Is the ground state in a magnetic field rotationally symmetric?

(a) A particle in the plane has H = −∇² − BL + B²r²/4 + v, with L its angular momentum, B = 4 and v = 2r⁴ + 1/r². Let E(m) be its lowest energy with L = m. Without a field the ground state has m = 0. Prove or refute that it still has.
(b) As in (a), with v = 2r⁴ + 2/r².
(c) As in (a), with v = 2r⁴ + 8/r².

Bounds are rounded outwards (lower ones down, upper ones up). Differences and percentages come from the rounded numbers as printed.

(a) For ψ = rᵐe^(imθ)f(r) with m ≥ 0, f is a radial function in 2m + 2 dimensions with V = v + B²r²/4 − mB, and E(−m) = E(m) + 2mB.

For m = 1, V = 2r⁴ + 4r² − 4 + 1/r². Take f = φ = √r·e^(−3r²/2), so that f′/φ = 1/(2r) − 3r. Averaging over the normalized φ², ⟨rⁿ⁺²⟩/⟨rⁿ⟩ = (n + 5)/6, so ⟨1/r²⟩ = 2, ⟨r²⟩ = 5/6 and ⟨r⁴⟩ = 35/36. Then
  kinetic = ⟨9r² − 3 + 1/(4r²)⟩ = 15/2 − 3 + 1/2 = 5
  potential = ⟨2r⁴ + 4r² − 4 + 1/r²⟩ = 35/18 + 10/3 − 4 + 2 = 59/18
and E(1) ≤ 5 + 59/18 = 149/18 < 8.28.

For m = 0, V = 2r⁴ + 4r² + 1/r². For real W(r), integrating ‖ψ′ + Wψ‖² by parts gives H = A†A + U, with A = d/dr + W and U = V + div W − W², where div W = W′ + W/r (it is enough to treat ψ that vanish near r = 0). As A†A ≥ 0, E(0) ≥ inf U, and a number lies under U if the difference can be written with no negative term. With W = br + a/r, U = 2r⁴ + (4 − b²)r² + 2b − 2ab + (1 − a²)/r², and inf U is largest near a = −1.00 and b = 2.65. For W = 5r/2 − 1/r,
  div W = 5 and W² = 25r²/4 − 5 + 1/r²
  U = 2r⁴ − 9r²/4 + 10
  U − 28/3 = 2r⁴ − 9r²/4 + 2/3 = 2(r² − 9/16)² + 13/384 ≥ 0
so E(0) ≥ 28/3 > 9.33.

So the claim is false. Uncertified, the levels for m = 0 to 3 are 9.958, 8.258, 9.019 and 10.666. The proved E(0) − E(1) ≥ 9.33 − 8.28 = 1.05 is 62% of the numerical difference.

(b) For m = 1, V = 2r⁴ + 4r² − 4 + 2/r². Take f = φ = r e^(−7r²/4), so that f′/φ = 1/r − 7r/2. Averaging over the normalized φ², ⟨rⁿ⁺²⟩/⟨rⁿ⟩ = (n + 6)/7, so ⟨1/r²⟩ = 7/4, ⟨r²⟩ = 6/7 and ⟨r⁴⟩ = 48/49. Then
  kinetic = ⟨49r²/4 − 7 + 1/r²⟩ = 21/2 − 7 + 7/4 = 21/4
  potential = ⟨2r⁴ + 4r² − 4 + 2/r²⟩ = 96/49 + 24/7 − 4 + 7/2 = 479/98
and E(1) ≤ 21/4 + 479/98 = 1987/196 < 10.14.

For m = 0, V = 2r⁴ + 4r² + 2/r². With W = br + a/r, U = 2r⁴ + (4 − b²)r² + 2b − 2ab + (2 − a²)/r², and inf U is largest near a = −1.41 and b = 2.74. For W = 8r/3 − 4/(3r),
  div W = 16/3 and W² = 64r²/9 − 64/9 + 16/(9r²)
  U = 2r⁴ − 28r²/9 + 112/9 + 2/(9r²)
  r²(U − 23/2) = 2r⁶ − 28r⁴/9 + 17r²/18 + 2/9 = 2r²(r² − 5/6)² + (2/9)(r² − 1)² ≥ 0
so E(0) ≥ 23/2 = 11.5.

So the claim is false. Uncertified, the levels for m = 0 to 3 are 12.258, 10.069, 10.295 and 11.634. The proved E(0) − E(1) ≥ 11.5 − 10.14 = 1.36 is 62% of the numerical difference.

(c) For m = 2, V = 2r⁴ + 4r² − 8 + 8/r². Take f = φ = r² e^(−7r²/4), so that f′/φ = 2/r − 7r/2. Averaging over the normalized φ², ⟨rⁿ⁺²⟩/⟨rⁿ⟩ = (n + 10)/7, so ⟨1/r²⟩ = 7/8, ⟨r²⟩ = 10/7 and ⟨r⁴⟩ = 120/49. Then
  kinetic = ⟨49r²/4 − 14 + 4/r²⟩ = 35/2 − 14 + 7/2 = 7
  potential = ⟨2r⁴ + 4r² − 8 + 8/r²⟩ = 240/49 + 40/7 − 8 + 7 = 471/49
and E(2) ≤ 7 + 471/49 = 814/49 < 16.62.

For m = 0, V = 2r⁴ + 4r² + 8/r². With W = br + a, U = 2r⁴ + (4 − b²)r² − 2abr + 2b − a² + a/r + 8/r², and inf U is largest near a = −5.40 and b = 5.77. For W = 11r/2 − 5,
  div W = 11 − 5/r and W² = 121r²/4 − 55r + 25
  U = 2r⁴ − 105r²/4 + 55r − 14 − 5/r + 8/r²
  r²(U − 39/2) = 2r⁶ − 105r⁴/4 + 55r³ − 67r²/2 − 5r + 8 = (r − 1)²[(r − 3/2)²(2r² + 10r + 3) + (9/4)(r − 2/3)²] + 1/4 ≥ 0
so E(0) ≥ 39/2 = 19.5.

So the claim is false. Uncertified, the levels for m = 0 to 4 are 20.598, 17.656, 16.566, 16.809 and 17.960. The proved E(0) − E(2) ≥ 19.5 − 16.62 = 2.88 is 71% of the numerical difference.